Bounds on the spin states of a ligand-bridged pair of ions of spin 1 and 3/2, with a hole

The cluster has six orbitals and six electrons, with model parameters in eV:
- ion A: orbitals d₁ and d₂ at ε = −4.8; U = 4, J = 0.6
- ligand L: orbital p at ε = 0; no interaction
- ion B: orbitals d₁, d₂ and d₃ at ε = −7.6; U = 4, J = 0.6
Each atom has Σ εᵢnᵢ + U Σ nᵢ↑nᵢ↓, plus Kanamori's (U − 5J/2)nᵢnⱼ − 2J Sᵢ·Sⱼ + J(c†ᵢ↑c†ᵢ↓cⱼ↓cⱼ↑ + h.c.) for each pair of its orbitals. The hopping −t Σσ (c†ᵢσ cⱼσ + h.c.) has t = 0.6 for A(d₁)–L(p) and B(d₁)–L(p).

E(S) is this finite model's lowest energy with total spin S, measured from −23.6 eV, the rounded minimum without hopping. Which spin is lowest, and how much of the Hilbert space does a proof need?

Bounds are rounded outwards (lower ones down, upper ones up, after a tiny safety margin that can shift even round values). Differences and percentages come from the printed numbers.

Write n(s) for an atom with n electrons and spin s. The atomic multiplets used below are
- A: 1(1/2) at −4.8; 2(1) at −7.4; 2(0) at −6.2; 3(1/2) at −5.4
- L: 0 for any filling
- B: 2(1) at −13; 2(0) at −11.8; 3(3/2) at −16.2; 3(1/2) at −14.4; 4(1) at −14.2; 4(0) at −13

Sort the states of spin S into classes by the multiplet on each atom. If a state's parts have lengths xₖ, then ⟨H⟩ ≥ Σ fₖxₖ² − 2Σ τₖₗxₖxₗ, where fₖ is class k's atomic energy and τₖₗ, for l < k, is the norm of the hopping between two classes. So this comparison matrix's lowest eigenvalue bounds E(S) from below. H also conserves the parity of the electron count in each of {A(d₁), L(p), B(d₁)}, A(d₂), B(d₂) and B(d₃), so each parity sector can have its own matrix, and E(S) is at least the least of their bounds. Numerically a lowest state lies in (odd, odd, odd, odd) for S = 0 and 2. There the matrix has 13 classes for S = 0 and nine classes for S = 2.

class | A L B | f | τ to earlier rows, S = 0 | τ to earlier rows, S = 2 | x² at the bound, S = 2 | true weight
1 | 2(1) 1(1/2) 3(3/2) | 0 | – | – | 0.771 | 0.784
2 | 2(0) 1(1/2) 3(3/2) | 1.2 | no such state | – | 0.011 | 0.012
3 | 2(1) 1(1/2) 3(1/2) | 1.8 | – | – | 0.006 | 0.006
4 | 2(1) 0(0) 4(1) | 2 | 0.693 to 1, 0.490 to 3 | 0.693 to 1, 0.490 to 3 | 0.062 | 0.056
5 | 3(1/2) 0(0) 3(3/2) | 2 | no such state | 0.735 to 1, 0.424 to 2 | 0.069 | 0.067
6 | 1(1/2) 2(0) 3(3/2) | 2.6 | no such state | 0.735 to 1, 0.424 to 2 | 0.047 | 0.045
7 | 2(0) 1(1/2) 3(1/2) | 3 | – | no such state | – | –
8 | 2(1) 2(0) 2(1) | 3.2 | 0.693 to 1, 0.490 to 3 | 0.693 to 1, 0.490 to 3 | 0.029 | 0.026
9 | 3(1/2) 0(0) 3(1/2) | 3.8 | 0.735 to 3, 0.424 to 7 | no such state | – | –
10 | 1(1/2) 2(0) 3(1/2) | 4.4 | 0.735 to 3, 0.424 to 7 | no such state | – | –
11 | 2(0) 0(0) 4(0) | 4.4 | 0.849 to 7 | no such state | – | –
12 | 1(1/2) 1(1/2) 4(1) | 4.6 | 0.600 to 4, 0.600 to 10 | 0.600 to 4, 0.600 to 6 | 0.003 | 0.002
13 | 3(1/2) 1(1/2) 2(1) | 5.2 | 0.600 to 8, 0.600 to 9 | 0.600 to 5, 0.600 to 8 | 0.002 | 0.002
14 | 2(0) 2(0) 2(0) | 5.6 | 0.849 to 7 | no such state | – | –
15 | 1(1/2) 1(1/2) 4(0) | 5.8 | 0.600 to 10, 0.600 to 11 | no such state | – | –
16 | 3(1/2) 1(1/2) 2(0) | 6.4 | 0.600 to 9, 0.600 to 14 | no such state | – | –

With their entries unrounded, the matrices' lowest eigenvalues are at least −0.381 and −0.733. Next, keep all states below a cut in f. Alone they give an upper bound. Keeping their coupling to the rest, whose own block is replaced by floors from its comparison matrix, gives a lower bound. For S = 2 the cuts keep 2, 17 and 35 of 35 states. The last row is a verified diagonalization, and the others took 0.5 s in all.

method | E(0) | E(1) | E(2) | E(3)
classes by charge alone | ≥ −0.788 | ≥ −0.940 | ≥ −0.910 | ≥ −0.001
classes by multiplet | ≥ −0.397 | ≥ −0.777 | ≥ −0.755 | ≥ −0.001
classes by multiplet and parity | ≥ −0.381 | ≥ −0.746 | ≥ −0.733 | ≥ −0.001
cut at 1 eV | [−0.381, 0.001] | [−0.746, 0.001] | [−0.733, 0.001] | [−0.001, 0.001]
cut at 3 eV | [−0.381, −0.227] | [−0.608, −0.478] | [−0.649, −0.536] | [−0.001, 0.001]
cut at 6 eV | [−0.381, −0.380] | [−0.560, −0.559] | [−0.649, −0.648] | [−0.001, 0.001]
all states | [−0.3803, −0.3802] | [−0.5599, −0.5598] | [−0.6483, −0.6482] | [−0.0001, 0.0001]

For S = 2 the multiplet bound in the sector shown misses the last row's upper end by 0.0848 eV, or 13% of |E(2)|, which measures the gain from hopping. Making the true state's couplings between classes all negative changes nothing, so the slack comes from its parts not attaining the norms and floors. The ground state is a quintet, and the triplet is 88.3 to 88.5 meV higher. Given its upper bound, the rows down to the cut at 3 eV already exclude the other spins shown. Comparing the bounds by multiplet and parity with each other would wrongly favour S = 1.

With every hopping scaled, the bound by multiplet and parity and a numerical eigenvector give these brackets.

factor | E(0) | E(1) | E(2) | E(3) | width/|E(2)|
0.25 | [−0.02434, −0.02433] | [−0.054, −0.038] | [−0.0536, −0.0459] | [−0.00001, 0.00001] | 17%
0.5 | [−0.09688, −0.09687] | [−0.208, −0.150] | [−0.207, −0.179] | [−0.00001, 0.00001] | 16%
1.5 | [−0.8307, −0.8288] | [−1.486, −1.141] | [−1.423, −1.281] | [−0.00001, 0.00001] | 11%
2 | [−1.418, −1.407] | [−2.349, −1.819] | [−2.191, −1.996] | [−0.00001, 0.00001] | 9.8%